Which of P, Q, G, T1 and T2 are needed: the valence electrons of HBe···H···H with H1 1.40 Å from Be and 1.17 Å from H4

The reacting complex HBe···H···H, with H1 1.40 Å from Be and 1.17 Å from H4, in a straight line. It lies along z. Bond lengths in Å: Be–H3 1.28. We keep 5 electrons in 7 atom-centred combinations of ROHF/6-31G* orbitals of the doublet, and freeze the other 2. They are 1 = s(H1), 2 = sp(Be→H1), 3 = sp(Be→H3), 4 = s(H3), 5 = s(H4), 6 = px(Be), 7 = py(Be).

H = Σ h_pq E_pq + ½ Σ (pq|rs)(E_pq E_rs − δ_qr E_ps), where E_pq = a_p†a_q + b_p†b_q, and a and b annihilate up and down electrons. Our bounds are for this finite model, defined by these rounded integrals, with h_pq = h_qp, (pq|rs) = (qp|rs) = (rs|pq) and all others zero. Repulsion integrals under 3 were replaced by their mean field. All energies are in millihartree.
h11 = −1635, h22 = −1353, h33 = −1256, h44 = −1379, h55 = −1362, h66 = −1315, h77 = −1315, h12 = −336, h13 = 99, h14 = −97, h15 = −179, h23 = −76, h24 = 71, h25 = 37, h34 = −360, h35 = 6, h45 = 3
(11|11) = 910, (11|22) = 419, (11|33) = 249, (11|44) = 201, (11|55) = 391, (11|66) = 290, (11|77) = 290, (22|22) = 460, (22|33) = 332, (22|44) = 260, (22|55) = 231, (22|66) = 361, (22|77) = 361, (33|33) = 442, (33|44) = 419, (33|55) = 159, (33|66) = 358, (33|77) = 358, (44|44) = 889, (44|55) = 134, (44|66) = 299, (44|77) = 299, (55|55) = 645, (55|66) = 184, (55|77) = 184, (66|66) = 365, (66|77) = 326, (77|77) = 365
(12|12) = 13, (13|13) = 6, (15|15) = 9, (23|23) = 9, (24|24) = 9, (25|25) = 3, (26|26) = 53, (27|27) = 53, (34|34) = 12, (36|36) = 56, (37|37) = 56, (46|46) = 3, (47|47) = 3, (67|67) = 19
(11|12) = −20, (11|13) = −39, (11|14) = −18, (11|15) = −7, (11|23) = −19, (11|24) = 37, (11|25) = −7, (11|34) = −6, (11|45) = −4, (22|12) = 17, (22|13) = −12, (22|15) = −6, (22|23) = −10, (22|24) = 29, (22|25) = −18, (22|34) = −4, (22|35) = 6, (22|45) = −4, (33|13) = 19, (33|23) = −8, (33|24) = −11, (33|25) = −11, (33|34) = 15, (33|35) = 8, (44|12) = −5, (44|13) = 29, (44|14) = −15, (44|23) = −19, (44|24) = −45, (44|25) = −8, (44|34) = −18, (44|35) = 8, (55|12) = −4, (55|13) = −16, (55|14) = −5, (55|15) = 9, (55|23) = −5, (55|24) = 14, (55|25) = 19, (55|34) = −3, (55|35) = −5, (55|45) = −6, (66|12) = 4, (66|13) = 3, (66|24) = 6, (66|25) = −11, (66|34) = 4, (66|35) = 6, (77|12) = 4, (77|13) = 3, (77|24) = 6, (77|25) = −11, (77|34) = 4, (77|35) = 6
(12|14) = 3, (12|24) = 3, (13|24) = −5, (13|34) = 3, (14|34) = 3, (16|26) = 3, (17|27) = 3, (24|34) = −3, (26|36) = 30, (27|37) = 30, (36|46) = 3, (37|47) = 3

We want the energy E of the lowest doublet to within 4. In which order should the standard conditions be added, and which make others redundant? The variational 2-RDM (two-electron reduced density matrix) lower bound, or bootstrap, is a semidefinite program. Its unknowns are the one- and two-body moments (expectation values), and it minimizes ⟨H⟩ under conditions that the true state meets. The moments that it finds, the minimizer, need not be those of any state. They can be taken real, and averaged over spin rotations and the changes of orbitals' signs that leave H unchanged. For an open shell, averaging over rotations makes the program smaller but the bound weaker. They obey the sum rules ⟨N⟩ = 5, ⟨E_pq N⟩ = 5⟨E_pq⟩ and ⟨S²⟩ = ¾. The usual conditions are ⟨O†O⟩ ≥ 0 for every O that removes two electrons (the P condition), adds two (Q) or moves one (G), and each splits into a singlet and a triplet block by the spin of O. We start with P alone. We leave aside doublet T2, which is by far the largest block. At each step we try several further conditions, and keep the cheapest that meets the target, or else the cheapest that gains at least two thirds as much as the best.

For orbital 1, say, α1 = a1†a1, β1 = b1†b1, α1′ = 1 − α1, n1 = E11, q1 = n1 − 1, S1 is its spin, and s1 and d1 project on single and double occupation. A configuration lists the number of electrons in each orbital. The upper bound comes from a trial state, here the lowest doublet eigenvector, at −5471.053. Its main configurations, with their weights rounded down, are 1111100 29.7%, 1102100 12.9%, 2011100 12.0%, 1120100 8.4%, 0211100 7.2%, 2002100 5.1%. Numbers are computed in floating point unless they are called proved. Proved bounds are rounded outwards. Unproved energies and gains can be off by 1 in their last digit, as we round them so that they add up. Working uses the printed numbers, an expectation value given without working uses the unrounded moments, and a 0 may be a small number rounded.

Step 1. P alone gives −6920.933, which leaves a gap of 1449.880. We show a few of the moments, rounded, in units of 10⁻³. We mostly pick ones that differ a lot from the trial state's, or that a test below depends on.
moment | meaning | trial state | minimizer
s4 | s(H3) singly occupied | 581 | 1746
q1q4 | excess electrons in s(H1) times excess electrons in s(H3) | 1 | 2118
q1q5 | excess electrons in s(H1) times excess electrons in s(H4) | −81 | −1222
S1·S4 | spin correlation of s(H1) and s(H3) | −6 | −705
E43 | an electron from sp(Be→H3) to s(H3) | 969 | 1117
E51 | an electron from s(H1) to s(H4) | 419 | 1016
E43n4 | an electron from sp(Be→H3) to s(H3), times electrons in s(H3) | 536 | −13
Against the trial state, the minimizer changes the terms of H that move no electrons by −1165.03. Among the others, it saves most on moving an electron from s(H1) to s(H4) (−211.40), then an electron from sp(Be→H3) to s(H3) (−118.80).

To find the numbered tests, we scan thousands of simple inequalities at the minimizer, and pick a few that it breaks, favouring short ones with a large estimated gain.

(1) This tests the amplitude for moving an electron from sp(Be→H3) to s(H3) with the Q operators u = a4†b4†, v = a3†b4† and w = b3†a4†.
⟨u†u⟩ = ⟨α4′β4′⟩ = ⟨½ − ½ q4 − ½ s4⟩ = 500 − ½(761) − ½(1746) = −753.5, which is already impossible
⟨v†v⟩ = ⟨α3′β4′⟩ = ⟨¼ − ¼ q3 − ¼ q4 + ¼ q3q4 − ⅓ S3·S4⟩ = 250 − ¼(−261) − ¼(761) + ¼(−1444) − ⅓(4) ≈ −237, which is already impossible
⟨w†w⟩ = ⟨β3′α4′⟩ = ⟨¼ − ¼ q3 − ¼ q4 + ¼ q3q4 − ⅓ S3·S4⟩ = 250 − ¼(−261) − ¼(761) + ¼(−1444) − ⅓(4) ≈ −237, which is already impossible
⟨u†v⟩ = ⟨−a4†a3 + a4†a3β4⟩ = ⟨−½ E43 + ½ E43n4⟩ = −½(1117) + ½(−13) = −565
⟨u†w⟩ = ⟨b4†b3 − b4†b3α4⟩ = ⟨½ E43 − ½ E43n4⟩ = ½(1117) − ½(−13) = 565
⟨v†w⟩ = ⟨−a3†b4†b3a4⟩ = ⟨⅔ S3·S4⟩ = ⅔(4) ≈ 2.7
For O = 2u + v − w, ⟨O†O⟩ = 4(−753.5) + (−237) + (−237) + 4(−565) − 4(565) − 2(2.7) ≈ −8013, which is impossible. The trial state gives 85.

(2) X = q4 − q1 − q5 takes integer values, so X² ≥ X.
⟨X⟩ = ⟨q4 − q1 − q5⟩ = 761 − 571 − (−341) = 531
⟨X²⟩ = ⟨3 − s1 − s4 − s5 − 2 q1q4 + 2 q1q5 − 2 q4q5⟩ = 3000 − 1545 − 1746 − 658 − 2(2118) + 2(−1222) − 2(342) = −8313
⟨½X(X − 1)⟩ = ½(−8313) − ½(531) = −4422, which is impossible. The trial state gives 421.

Erdahl's T1 condition is ⟨O†O + OO†⟩ ≥ 0 for any sum O of products of three annihilators. The three-body terms cancel. T2 is like T1, but for products of a creator followed by two annihilators. Doublet or quartet limits O to that spin.
A condition's cost is its number of Lagrange multipliers: one for an equation or inequality, and r(r + 1)/2 for each spin block with r rows, which makes 3724 for P, Q and G. Its least eigenvalue is that of its matrix at the current minimizer, in the moments' units, with a row for each distinct product of operators. Its gain is the rise in the bound when we add it and solve again.
condition | cost | least eigenvalue | gain
singlet Q | 406 | −1498 | 1297.878
triplet Q | 231 | −263 | 563.801
singlet G | 1225 | −3747 | 1426.243
triplet G | 1225 | −1749 | 1124.759
doublet T1 | 6328 | −1499 | 1435.683
quartet T1 | 630 | −263 | 578.697
quartet T2 | 10878 | −1749 | 1327.848
We keep singlet Q, and the gap falls to 152.002.

Step 2.
moment | meaning | trial state | minimizer
q1q4 | excess electrons in s(H1) times excess electrons in s(H3) | 1 | 764
q1q5 | excess electrons in s(H1) times excess electrons in s(H4) | −81 | −664
S1·S4 | spin correlation of s(H1) and s(H3) | −6 | 177
S2·S5 | spin correlation of sp(Be→H1) and s(H4) | 89 | −172
E32 | an electron from sp(Be→H1) to sp(Be→H3) | −9 | 65

(3) X = α1 + β1 + α2 + α5 + β5 − 2 takes integer values, so X(X − 1) ≥ 0.
⟨½X(X − 1)⟩ = ⟨3 − 2 α1 − 2 β1 − 2 α2 − 2 α5 − 2 β5 + α1β1 + α1α2 + β1α2 + α1α5 + β1α5 + α1β5 + β1β5 + α2α5 + α2β5 + α5β5⟩ = 3000 − 2(563) − 2(563) − 2(339) − 2(473) − 2(473) + 236 + 6 + 260 + 5 + 199 + 199 + 5 + 101 + 215 + 55 = −541, which is impossible. The trial state gives 6.5.

(4) This tests the amplitude for moving an electron from sp(Be→H3) to s(H3) with the G operators u = a3†a1 and v = a4†a1.
⟨u†u⟩ = ⟨α1α3′⟩ = ⟨¼ + ¼ q1 − ¼ q3 − ¼ q1q3 − ⅓ S1·S3⟩ = 250 + ¼(127) − ¼(−115) − ¼(101) − ⅓(61) ≈ 265
⟨v†v⟩ = ⟨α1α4′⟩ = ⟨¼ + ¼ q1 − ¼ q4 − ¼ q1q4 − ⅓ S1·S4⟩ = 250 + ¼(127) − ¼(46) − ¼(764) − ⅓(177) = 20.25
⟨u†v⟩ = ⟨−a4†a3α1⟩ = ⟨−⅙ E43 − ⅙ E43q1 + ⅙ E13E41⟩ = −⅙(854) − ⅙(585) + ⅙(−965) ≈ −401
For O = u + v, ⟨O†O⟩ = 265 + 20.25 + 2(−401) ≈ −517, which is impossible. The trial state gives 15.9.

condition | cost | least eigenvalue | gain
triplet Q | 231 | −293 | 85.005
singlet G | 1225 | −634 | 137.866
triplet G | 1225 | −236 | 76.680
doublet T1 | 6328 | −393 | 139.092
quartet T1 | 630 | −299 | 111.311
quartet T2 | 10878 | −401 | 138.184
We keep quartet T1, and the gap falls to 40.691.

Step 3.
moment | meaning | trial state | minimizer
s2 | sp(Be→H1) singly occupied | 601 | 613
q1q4 | excess electrons in s(H1) times excess electrons in s(H3) | 1 | 317
q1q5 | excess electrons in s(H1) times excess electrons in s(H4) | −81 | −291
S1·S4 | spin correlation of s(H1) and s(H3) | −6 | −120
E32 | an electron from sp(Be→H1) to sp(Be→H3) | −9 | 80

(5) An odd number of electrons in s(H1), sp(Be→H3) and s(H3) leaves a net spin. With Y = q1 − q3 − q4 and T = S1 + S3 + S4, Y + 2Tz is odd, so its square is at least 1, and averaging over rotations gives 3Y² + 4T² ≥ 3.
⟨Y²⟩ = ⟨3 − s1 − s3 − s4 − 2 q1q3 − 2 q1q4 + 2 q3q4⟩ = 3000 − 649 − 583 − 658 − 2(49) − 2(317) + 2(−303) = −228
⟨T²⟩ = ⟨¾ s1 + ¾ s3 + ¾ s4 + 2 S1·S3 + 2 S1·S4 + 2 S3·S4⟩ = ¾(649) + ¾(583) + ¾(658) + 2(−17) + 2(−120) + 2(−417) = 309.5
⟨3Y² + 4T² − 3⟩ = 3(−228) + 4(309.5) − 3000 = −2446, which is impossible. The trial state gives 131.

(6) This tests the amplitude for moving a pair from sp(Be→H1) to s(H4) with the T1 operators u = a1a5b5 and v = a1a2b2, writing (u,v) for ⟨u†v + vu†⟩.
(u,u) = ⟨α1α5β5 + α1′α5′β5′⟩ = ⟨½ − ½ s5 + ½ q1q5⟩ = 500 − ½(850) + ½(−291) = −70.5, which is already impossible
(v,v) = ⟨α1α2β2 + α1′α2′β2′⟩ = ⟨½ − ½ s2 + ½ q1q2⟩ = 500 − ½(613) + ½(−273) = 57
(u,v) = ⟨a5†b5†b2a2⟩ = ⟨½ E52²⟩ = ½(−41) = −20.5
For O = 4u + v, (O,O) = 16(−70.5) + 57 + 8(−20.5) = −1235, which is impossible. The trial state gives 354.

condition | cost | least eigenvalue | gain
triplet Q | 231 | −6.6 | 0.505
singlet G | 1225 | −203 | 29.180
triplet G | 1225 | −103 | 12.436
doublet T1 | 6328 | −112 | 27.785
quartet T2 | 10878 | −149 | 27.519
The last addition has cut the gain of triplet Q from 85.005 to 0.505. We keep singlet G, and the gap falls to 11.511.

Step 4. The unit is now 10⁻⁴.
moment | meaning | trial state | minimizer
d6 | px(Be) doubly occupied | 32 | 105
d7 | py(Be) doubly occupied | 32 | 105
S1·S5 | spin correlation of s(H1) and s(H4) | −1214 | −1579
S2·S3 | spin correlation of sp(Be→H1) and sp(Be→H3) | −90 | −292
E51 | an electron from s(H1) to s(H4) | 4191 | 4364
Against the trial state, the minimizer changes the terms of H that move no electrons by −8.52. Among the others, it saves most on moving an electron from s(H1) to s(H4) (−6.33), then an electron from sp(Be→H1) to sp(Be→H3) (−4.88).

(7) This tests the spins and occupations of sp(Be→H3), px(Be) and py(Be) with the T2 operators u = b6†b3a6 and v = b7†b3a7.
(u,u) = ⟨β3α6β6′ + β3′α6′β6⟩ = ⟨½ n6 − d6 − ⅔ S3·S6⟩ = ½(166) − 105 − ⅔(15) = −32, which is already impossible
(v,v) = ⟨β3α7β7′ + β3′α7′β7⟩ = ⟨½ n7 − d7 − ⅔ S3·S7⟩ = ½(166) − 105 − ⅔(15) = −32, which is already impossible
(u,v) = ⟨−a6†b7†b6a7⟩ = ⟨⅔ S6·S7⟩ = ⅔(−33) = −22
For O = u + v, (O,O) = −32 + (−32) + 2(−22) = −108, which is impossible. The trial state gives 0.

condition | cost | least eigenvalue | gain
triplet Q | 231 | 24 | 0.000
triplet G | 1225 | −89 | 5.019
doublet T1 | 6328 | −94 | 4.526
quartet T2 | 10878 | −132 | 7.315
We keep triplet G, and the gap falls to 6.492.

Step 5.
moment | meaning | trial state | minimizer
d6 | px(Be) doubly occupied | 32 | 70
S2·S3 | spin correlation of sp(Be→H1) and sp(Be→H3) | −90 | −169
S2·S4 | spin correlation of sp(Be→H1) and s(H3) | 80 | 158
E51 | an electron from s(H1) to s(H4) | 4191 | 4318
E52n5 | an electron from sp(Be→H1) to s(H4), times electrons in s(H4) | 1424 | 1363

(8) This tests the amplitude for moving an electron from sp(Be→H1) to s(H4) with the T1 operators u = a1a2b5, v = a1a5b5 and w = a2a5b5.
(u,u) = ⟨α1α2β5 + α1′α2′β5′⟩ = ⟨¼ + ¼ q1q2 + ¼ q1q5 + ¼ q2q5 + ⅓ S1·S2 − ⅓ S1·S5 − ⅓ S2·S5⟩ = 319
(v,v) = ⟨α1α5β5 + α1′α5′β5′⟩ = ⟨½ − ½ s5 + ½ q1q5⟩ = 320
(w,w) = ⟨α2α5β5 + α2′α5′β5′⟩ = ⟨½ − ½ s5 + ½ q2q5⟩ = 485
(u,v) = ⟨−a5†a2 + a5†a2α1 + a5†a2β5⟩ = ⟨−⅓ E52 + ½ E52n5 + ⅙ E52q1 − ⅙ E12E51⟩ = −313
(u,w) = ⟨a5†a1 − a5†a1α2 − a5†a1β5⟩ = ⟨⅓ E51 − ½ E51n5 − ⅙ E51q2 + ⅙ E21E52⟩ = 32
(v,w) = ⟨−a2†a1 + a2†a1α5 + a2†a1β5⟩ = ⟨½ E21q5⟩ = 130
For O = 3u + 3v − w, (O,O) = 9(319) + 9(320) + 485 + 18(−313) − 6(32) − 6(130) = −370, which is impossible. The trial state gives 325.

(9) This tests the amplitude for moving an electron from sp(Be→H1) to sp(Be→H3) with the T2 operators u = b6†b2a6, v = b6†b3a6 and w = α6a3.
(u,u) = ⟨β2α6β6′ + β2′α6′β6⟩ = ⟨½ n6 − d6 − ⅔ S2·S6⟩ = ½(147) − 70 − ⅔(5) ≈ 0.2
(v,v) = ⟨β3α6β6′ + β3′α6′β6⟩ = ⟨½ n6 − d6 − ⅔ S3·S6⟩ = ½(147) − 70 − ⅔(6) = −0.5, which is already impossible
(w,w) = ⟨α3α6 + α3′α6⟩ = ⟨½ n6⟩ = ½(147) = 73.5
(u,v) = ⟨b3†b2α6 − b3†b2β6⟩ = ⟨⅙ E32n6 + ⅓ E62E36⟩ = ⅙(−2) + ⅓(−14) = −5
(u,w) = ⟨−a3†b6†b2a6⟩ = ⟨−⅙ E32n6 − ⅓ E62E36⟩ = −⅙(−2) − ⅓(−14) = 5
(v,w) = ⟨−a3†b6†b3a6⟩ = ⟨⅔ S3·S6⟩ = ⅔(6) = 4
For O = 7u + 7v − w, (O,O) = 49(0.2) + 49(−0.5) + 73.5 + 98(−5) − 14(5) − 14(4) ≈ −557, which is impossible. The trial state gives 32.

condition | cost | least eigenvalue | gain
triplet Q | 231 | 28 | 0.000
doublet T1 | 6328 | −46 | 3.200
quartet T2 | 10878 | −52 | 2.476
We keep doublet T1, and the gap falls to 3.292.

That meets the target. Have later blocks made earlier ones redundant? We try without each, as long as one of P, Q and G stays whole to keep the moments bounded.
without | cost saved | gap
singlet P | 406 | 7.875
triplet P | 231 | 3.949
singlet Q | 406 | 3.292
quartet T1 | 630 | 3.470
singlet G | 1225 | 4.279
triplet G | 1225 | 6.985
doublet T1 | 6328 | 6.492
We drop quartet T1, the most costly that the target can spare.

without | cost saved | gap
singlet P | 406 | 8.179
triplet P | 231 | 4.091
singlet Q | 406 | 3.470
singlet G | 1225 | 4.609
triplet G | 1225 | 7.568
doublet T1 | 6328 | 7.352
We drop singlet Q.

without | cost saved | gap
singlet P | 406 | 8.179
triplet P | 231 | 4.091
singlet G | 1225 | 4.609
triplet G | 1225 | 7.972
doublet T1 | 6328 | 12.131
The target needs each of these.

T2′ extends T2 by letting each of its two squares add its own single annihilators, on any of the same orbitals, to O.
We are left with singlet P, triplet P, singlet G, triplet G and doublet T1, which cost 9415 and leave 3.470. For comparison, P, Q and G leave 7.352, and all nine blocks leave 1.811. Adding all of T2′ to those, at a cost of 74781, would leave 0.127.

For the member of the multiplet with Sz = S, which S₊ annihilates, instead of the average over rotations, P, Q and G alone would cost 10675 and leave an energy gap of 2.236.

For the conditions that we kept, the Lagrange multipliers write H as a constant plus terms with nonnegative expectation values (a sum-of-squares certificate, too long to print). Rounding them and the trial state, checking in exact arithmetic and rounding the result outwards proves −5474.524 ≤ E ≤ −5471.053.
Evaluating the certificate in the trial state shows where the remaining gap is, rounded so as to add up: 0.357 in singlet P, 0.339 in triplet P, 0.353 in singlet G, 0.841 in triplet G and 1.580 in doublet T1.